Local-energy lower bounds in the symmetric S sector of (π⁻, π⁻, d)

Particles 1 and 2 are pions of mass 1, and 3 is a deuteron of mass 13.44, idealized as nonrelativistic point charges in continuous space. With ħ, e and the pion's mass set to 1,
H = p₁²/2 + p₂²/2 + p₃²/26.88 − 1/r₁ − 1/r₂ + 1/r₁₂,
where r₁ and r₂ are measured from particle 3 and p₃ = −p₁ − p₂.
The symmetric S sector has L = 0, even parity and symmetry in the positions of 1 and 2. Its continuum starts at E∞ = −0.46537396…, the 1s energy of (π⁻, d), whose reduced mass is about 0.9307. Bound the bottom E₁ of its spectrum from below without knowing any higher level, with gaps relative to |E∞|.

Bounds and the final range are rounded outwards (lower ends down, upper ends up). Gaps come from the printed numbers.

Barta's inequality. Take φ = exp(−S), which needn't be normalizable. Writing ψ = φf gives ⟨H⟩ = ∫ |φ|² Σᵢ|∇ᵢf|²/(2mᵢ) + ⟨Hφ/φ⟩, so E₁ is at least the infimum of the local energy Hφ/φ = V + Σᵢ(ΔᵢS − |∇ᵢS|²)/(2mᵢ). The poles of the potential V cancel if S's slope in each distance is exactly that pair's reduced mass times its attraction, here (336/361) × 1 and −0.5 × 1. That gives S₀ ≈ 0.930748r₁ + 0.930748r₂ − 0.5r₁₂ and, with θᵢ the angle at particle i,
Hφ/φ ≈ −1.1807 + 0.4654 cos θ₁ + 0.4654 cos θ₂ − 0.0645 cos θ₃.
This is least on a straight line, since a stationary triangle would need all three cosines' coefficients to share a strict sign. With particle 1, 2 or 3 in the middle it is −1.2452, −1.2452 or −0.1854, so E₁ ≥ −1.246. Dropping the repulsion and p₃² gives −1, which is better. From above, 154 Hylleraas terms give E₁ ≤ −0.48934.

Cubic corrections. Take S = S₀ + P/(ℓ² + r₁² + r₂²) with ℓ = 4, where the cubic P leaves those slopes unchanged wherever two particles meet. Hφ/φ is concave in P, so the best P solves a convex problem. Its terms were dropped one at a time, always the one least missed on a sample of triangles. The table admits them in the reverse order, and gives the best bound so far:
term added | E₁ ≥ | gap/|E∞|
(r₁ + r₂)(r₁r₂ − r₁₂²) | −1.246 | 1.6
r₁₂² | −0.982 | 1.1
(r₁³ + r₂³) | −0.801 | 0.67
r₁₂³ | −0.79 | 0.65
[r₁r₂(r₁ + r₂ − r₁₂) + r₁₂(r₁² + r₂²)/2] | −0.718 | 0.49
(r₁² + r₂²) | −0.689 | 0.43
With all the terms, ℓ = 0.4 gives −0.796, ℓ = 1 gives −0.743 and ℓ = 9 gives −0.802.

Certificates. Clearing denominators turns Hφ/φ − E into a polynomial of degree 11, and its Bernstein coefficients are checked to be nonnegative on boxes of size and shape that cover all triangles, however large. With P's coefficients rounded, which can cost a little,
P = 0.77r₁₂² − 0.27(r₁ + r₂)(r₁r₂ − r₁₂²) proves E₁ ≥ −0.989;
P = 1.5r₁₂² − 0.36(r₁³ + r₂³) − 0.12(r₁ + r₂)(r₁r₂ − r₁₂²) proves E₁ ≥ −0.808;
P = 0.9(r₁² + r₂²) + 1.1r₁₂² − 0.74(r₁³ + r₂³) − 0.35r₁₂³ − 0.54(r₁ + r₂)(r₁r₂ − r₁₂²) + 0.59[r₁r₂(r₁ + r₂ − r₁₂) + r₁₂(r₁² + r₂²)/2] proves E₁ ≥ −0.699. On a few triangles, the local energy of S₀ compares as follows with that for the last P, whose three parts use the unrounded slopes:
r₁, r₂, r₁₂ | Hφ/φ for S₀ | S's three slopes | V | terms linear in S | quadratic term | Hφ/φ
1, 2, 1 | −1.25 | 0.924, 0.738, −0.277 | −0.500 | 0.855 | −0.930 | −0.575
1, 2, 3 | −0.19 | 1.01, 0.879, −0.159 | −1.167 | 1.414 | −0.625 | −0.378
1, 5, 6 | −0.19 | 1.04, 0.406, −0.0476 | −1.03 | 1.16 | −0.57 | −0.44
2, 3, 4 | −0.44 | 0.874, 0.643, −0.0209 | −0.58 | 0.52 | −0.60 | −0.66
3, 4, 5 | −0.53 | 0.742, 0.495, 0.0572 | −0.38 | 0.25 | −0.48 | −0.61
6, 8, 10 | −0.53 | 0.667, 0.320, 0.0981 | −0.19 | 0.07 | −0.37 | −0.49

What holds the cubic bound down at ℓ = 4. The dual optimum (uncertified) is a distribution over the triangles where Hφ/φ is least, here with r₁ ≤ r₂. Each row merges nearby triangles and shows the heaviest:
weight | r₁, r₂, r₁₂
53% | 2.77, 2.77, 4.80
26% | 0.903, 0.903, ≈ 0 (flat)
16% | infinitely large, as ≈ 0 : 1.00 : 1.00 (flat)
5% | ≈ 0, 2.25, 2.25 (flat)
< 1% | all others

Higher degrees. Take S = S₀ + P/(ℓ² + r₁² + r₂²)ⁿ, with P of degree 2n + 1 and ℓ from a coarse scan:
n | coefficients | ℓ | E₁ ≥ | gap/|E∞| | seconds
1 | 6 | 4 | −0.689 | 0.43 | 0.5
2 | 23 | 4 | −0.5279 | 0.083 | 1
3 | 55 | 2 | −0.4997 | 0.022 | 9
4 | 106 | 2 | −0.49186 | 0.0054 | 40
So −0.49186 ≤ E₁ ≤ −0.48934. The binding energy lies between 0.02396 and 0.02649.